Ground-state bootstrap of a soft mode with three components

On the whole of ℝ³, with ħ = 1, H = ½(p_x² + p_y² + p_z²) + V and
  V = 0.5(x² + y² + z²) + 0.1(x² + y² + z²)² + 0.5(x² + y² + z²)³ − 0.25x² − 3xyz.
Bound the ground energy E₀ on both sides.

Bounds, including derived ones, are rounded outwards (lower ones down, upper ones up). Widths and growth factors come from the printed numbers, and keep two significant digits.

Expanded, V = 0.5x⁶ + 1.5x⁴y² + 1.5x⁴z² + 1.5x²y⁴ + 3x²y²z² + 1.5x²z⁴ + 0.5y⁶ + 1.5y⁴z² + 1.5y²z⁴ + 0.5z⁶ + 0.1x⁴ + 0.2x²y² + 0.2x²z² + 0.1y⁴ + 0.2y²z² + 0.1z⁴ − 3xyz + 0.25x² + 0.5y² + 0.5z². The ground state is invariant under (y, z) → (−y, −z), (x, z) → (−x, −z) and (y, z) → (z, y). The partial derivatives of V are
  V_x = 3x⁵ + 6x³y² + 6x³z² + 3xy⁴ + 6xy²z² + 3xz⁴ + 0.4x³ + 0.4xy² + 0.4xz² − 3yz + 0.5x
  V_y = 3x⁴y + 6x²y³ + 6x²yz² + 3y⁵ + 6y³z² + 3yz⁴ + 0.4x²y + 0.4y³ + 0.4yz² − 3xz + y
  V_z = 3x⁴z + 6x²y²z + 6x²z³ + 3y⁴z + 6y²z³ + 3z⁵ + 0.4x²z + 0.4y²z + 0.4z³ − 3xy + z
Stationarity, ⟨[H, O]⟩ = 0, gives
  O = xp_x: ⟨p_x²⟩ = 3⟨x⁶⟩ + 6⟨x⁴y²⟩ + 6⟨x⁴z²⟩ + 3⟨x²y⁴⟩ + 6⟨x²y²z²⟩ + 3⟨x²z⁴⟩ + 0.4⟨x⁴⟩ + 0.4⟨x²y²⟩ + 0.4⟨x²z²⟩ − 3⟨xyz⟩ + 0.5⟨x²⟩
  O = yp_y: ⟨p_y²⟩ = 3⟨x⁴y²⟩ + 6⟨x²y⁴⟩ + 6⟨x²y²z²⟩ + 3⟨y⁶⟩ + 6⟨y⁴z²⟩ + 3⟨y²z⁴⟩ + 0.4⟨x²y²⟩ + 0.4⟨y⁴⟩ + 0.4⟨y²z²⟩ − 3⟨xyz⟩ + ⟨y²⟩
So E₀ = ⟨ε⟩, with ε = 2x⁶ + 6x⁴y² + 6x⁴z² + 6x²y⁴ + 12x²y²z² + 6x²z⁴ + 2y⁶ + 6y⁴z² + 6y²z⁴ + 2z⁶ + 0.3x⁴ + 0.6x²y² + 0.6x²z² + 0.3y⁴ + 0.6y²z² + 0.3z⁴ − 7.5xyz + 0.5x² + y² + z².

Every state has ⟨O†O⟩ ≥ 0, and the ground state also has ⟨O†[H, O]⟩ ≥ 0, as O cannot lower its energy. For O = ∂_x + W, with a polynomial W, these are ⟨P⟩ ≥ 0 and ⟨N⟩ ≥ 0, where
  P = xV_x + W² − W_x, N = ½V_xx − 2WV_x + 0.5|∇W|², and likewise in the other variables.

From below:
  O = ∂_x + 1.5x − 0.43yz + 0.58x³ + 0.57xy² + 0.57xz²: P₁ = 3.3364x⁶ + 6.6612x⁴y² + 6.6612x⁴z² + 3.3249x²y⁴ + 6.6498x²y²z² + 3.3249x²z⁴ − 0.4988x³yz − 0.4902xy³z − 0.4902xyz³ + 2.14x⁴ + 2.11x²y² + 2.11x²z² + 0.1849y²z² − 4.29xyz + 1.01x² − 0.57y² − 0.57z² − 1.5
  O = ∂_y + 1.7y − 0.46xz + 0.49x²y + 0.54y³ + 0.51yz²: P₂ = 3.2401x⁴y² + 6.5292x²y⁴ + 6.4998x²y²z² + 3.2916y⁶ + 6.5508y⁴z² + 3.2601y²z⁴ − 0.4508x³yz − 0.4968xy³z − 0.4692xyz³ + 2.066x²y² + 0.2116x²z² + 2.236y⁴ + 2.134y²z² − 4.564xyz − 0.49x² + 2.27y² − 0.51z² − 1.7
  O = ∂_z + 1.7z − 0.46xy + 0.49x²z + 0.51y²z + 0.54z³: P₃ = 3.2401x⁴z² + 6.4998x²y²z² + 6.5292x²z⁴ + 3.2601y⁴z² + 6.5508y²z⁴ + 3.2916z⁶ − 0.4508x³yz − 0.4692xy³z − 0.4968xyz³ + 0.2116x²y² + 2.066x²z² + 2.134y²z² + 2.236z⁴ − 4.564xyz − 0.49x² − 0.51y² + 2.27z² − 1.7
  ε − 0.5P₁ − 0.49P₂ − 0.49P₃ = 0.3318x⁶ + 1.081751x⁴y² + 1.081751x⁴z² + 1.138242x²y⁴ + 2.305296x²y²z² + 1.138242x²z⁴ + 0.387116y⁶ + 1.192659y⁴z² + 1.192659y²z⁴ + 0.387116z⁶ + 0.691184x³yz + 0.71844xy³z + 0.71844xyz³ − 0.77x⁴ − 1.571024x²y² − 1.571024x²z² − 0.79564y⁴ − 1.58377y²z² − 0.79564z⁴ − 0.88228xyz + 0.4752x² + 0.4226y² + 0.4226z² + 2.416
This is 2.406 plus a sum of squares, whose exact Gram blocks have sizes 2, 5, 5 and 5.
Hence E₀ ≥ 2.406.

From above:
  O = ∂_x + 3.4x − 0.4yz + 0.2xy² + 0.2xz²: N₄ = −1.2x⁶y² − 1.2x⁶z² − 2.4x⁴y⁴ − 4.8x⁴y²z² − 2.4x⁴z⁴ − 1.2x²y⁶ − 3.6x²y⁴z² − 3.6x²y²z⁴ − 1.2x²z⁶ + 2.4x⁵yz + 4.8x³y³z + 4.8x³yz³ + 2.4xy⁵z + 4.8xy³z³ + 2.4xyz⁵ − 20.4x⁶ − 40.96x⁴y² − 40.96x⁴z² − 20.56x²y⁴ − 41.12x²y²z² − 20.56x²z⁴ + 0.32x³yz + 1.52xy³z + 1.52xyz³ + 4.78x⁴ + 6.16x²y² + 6.16x²z² + 1.52y⁴ + 0.64y²z² + 1.52z⁴ + 20.48xyz − 2.8x² + 0.96y² + 0.96z² + 6.03
  O = ∂_y + 3.7y + 0.2xz − 0.2x²y: N₅ = 1.2x⁶y² + 2.4x⁴y⁴ + 2.4x⁴y²z² + 1.2x²y⁶ + 2.4x²y⁴z² + 1.2x²y²z⁴ − 1.2x⁵yz − 2.4x³y³z − 2.4x³yz³ − 1.2xy⁵z − 2.4xy³z³ − 1.2xyz⁵ − 22.04x⁴y² − 44.24x²y⁴ − 44.24x²y²z² − 22.2y⁶ − 44.4y⁴z² − 22.2y²z⁴ − 1.36x³yz − 0.16xy³z − 0.16xyz³ + 1.52x⁴ + 6.52x²y² + 4.2x²z² + 4.54y⁴ + 6.04y²z² + 1.5z⁴ + 21.72xyz − 0.52x² − 6.8y² + 0.22z² + 7.345
  O = ∂_z + 3.7z + 0.2xy − 0.2x²z: N₆ = 1.2x⁶z² + 2.4x⁴y²z² + 2.4x⁴z⁴ + 1.2x²y⁴z² + 2.4x²y²z⁴ + 1.2x²z⁶ − 1.2x⁵yz − 2.4x³y³z − 2.4x³yz³ − 1.2xy⁵z − 2.4xy³z³ − 1.2xyz⁵ − 22.04x⁴z² − 44.24x²y²z² − 44.24x²z⁴ − 22.2y⁴z² − 44.4y²z⁴ − 22.2z⁶ − 1.36x³yz − 0.16xy³z − 0.16xyz³ + 1.52x⁴ + 4.2x²y² + 6.52x²z² + 1.5y⁴ + 6.04y²z² + 4.54z⁴ + 21.72xyz − 0.52x² + 0.22y² − 6.8z² + 7.345
  −ε − 0.13N₄ − 0.13N₅ − 0.13N₆ = 0.652x⁶ + 2.19x⁴y² + 2.19x⁴z² + 2.424x²y⁴ + 4.848x²y²z² + 2.424x²z⁴ + 0.886y⁶ + 2.658y⁴z² + 2.658y²z⁴ + 0.886z⁶ + 0.312x³yz − 0.156xy³z − 0.156xyz³ − 1.3166x⁴ − 2.7944x²y² − 2.7944x²z² − 1.2828y⁴ − 2.2536y²z² − 1.2828z⁴ − 0.8096xyz − 0.0008x² − 0.2694y² − 0.2694z² − 2.6936
This equals −3.66 + Σ vᵀGv, where the positive pivots of G's Gaussian elimination show that it is a sum of squares:
  v = (z², y², x², 1), G = [0.2852, 0.5135, 0.3908, −0.50255; 0.5135, 1.0052, 0.7528, −0.9617; 0.3908, 0.7528, 0.589, −0.7364; −0.50255, −0.9617, −0.7364, 0.9664], pivots ≈ 0.29, 0.081, 0.024, 0.033
  v = (xz², xy², x³, yz, x), G = [1.1442, 0.997, 0.78875, −0.078, −1.147; 0.997, 0.9268, 0.688, −0.078, −1.013; 0.78875, 0.688, 0.652, 0.156, −0.9528; −0.078, −0.078, 0.156, 0.8134, −0.4048; −1.147, −1.013, −0.9528, −0.4048, 1.472], pivots ≈ 1.1, 0.058, 0.11, 0.40, 0.0033
  v = (yz², y³, x²y, y), G = [2.658, 1.329, 1.427, −2.047; 1.329, 0.886, 0.7486, −1.144; 1.427, 0.7486, 0.814, −1.137; −2.047, −1.144, −1.137, 1.654], pivots ≈ 2.7, 0.22, 0.042, 0.0035
  v = (z³, x²z, z), G = [0.886, 0.6399, −0.784; 0.6399, 0.6125, −0.641; −0.784, −0.641, 0.7357], pivots ≈ 0.89, 0.15, 0.0048
Hence E₀ ≤ 3.66.

Give weight 1 to x, y and z and weight 3 to each momentum. Both conditions, for all O up to a total weight, and stationarity, for products of two such O, form a semidefinite program in the moments. Its least and greatest ⟨H⟩ bound E₀, and its duals are checked exactly. The width between the bounds is relative to the zero-point energy, E₀ − min V ≈ 2.52.

constraints | free moments | lower | upper | width | seconds
⟨V⟩ with position moments only | 15 | −0.0001 | none | — | 0.04
weight 3, without ⟨O†[H, O]⟩ ≥ 0 | 15 | 2.428 | none | — | 0.06
weight 3 (23 operators) | 20 | 2.428 | 3.17 | 0.29 | 0.1
weight 4 (47 operators) | 45 | 2.487 | 2.540 | 0.021 | 0.3
weight 5 (86 operators) | 83 | 2.5172 | 2.5202 | 0.0012 | 1
weight 6 (150 operators) | 135 | 2.518643 | 2.518733 | 3.6×10⁻⁵ | 5
weight 7 (249 operators) | 218 | 2.51867868 | 2.51867879 | 4.4×10⁻⁸ | 35

Trial states give E₀ ≤ 2.555 (Hartree product) and E₀ ≤ 2.51867882 (24 oscillator states a variable). The bootstrap's upper bound passes the first at weight 4.

With constraints left out at weight 5, each bound's distance from the opposite end of the best interval, [2.51867868, 2.51867879], grows by the factor in brackets:

restriction | lower | upper
momenta appear in no product | 2.5099 (×5.9) | 3.05 (×350)
no O above weight 3 mixes variables | 2.470 (×33) | 2.97 (×300)
⟨O†O⟩ only without momenta | 1.69 (×560) | 2.68 (×110)
no O of weight 5 acts on x | 2.506 (×8.6) | 2.533 (×9.4)
no O of weight 5 acts on y or z | 2.494 (×17) | 2.540 (×14)

The same constraints bound other means. The further columns are uncertified.

mean of | certified at weight 5 | a loose optimum at weight 3, without ⟨O†[H, O]⟩ ≥ 0 | Hartree product state
x² | [0.22868, 0.22964] | 0.2336 | 0.22
y² | [0.21932, 0.22012] | 0.22 | 0.21
x²y² | [0.04612, 0.04643] | 0.052 | 0.047
y²z² | [0.04441, 0.04469] | 0.050 | 0.046
x⁴ | [0.14275, 0.14367] | 0.1600 | 0.13
p_x² | [1.1305, 1.1325] | 1.09 | 1.15

The loose optimum has ⟨x⁴⟩/⟨x²⟩² = 2.93, while the true ratio is in [2.706, 2.748]. The covariance of x² and y² is in [−0.00443, −0.00372], so they are anticorrelated. The variance of x is at least 0.228, so the dipole sum rule makes its polarizability at least 4 × 0.228² ≥ 0.207.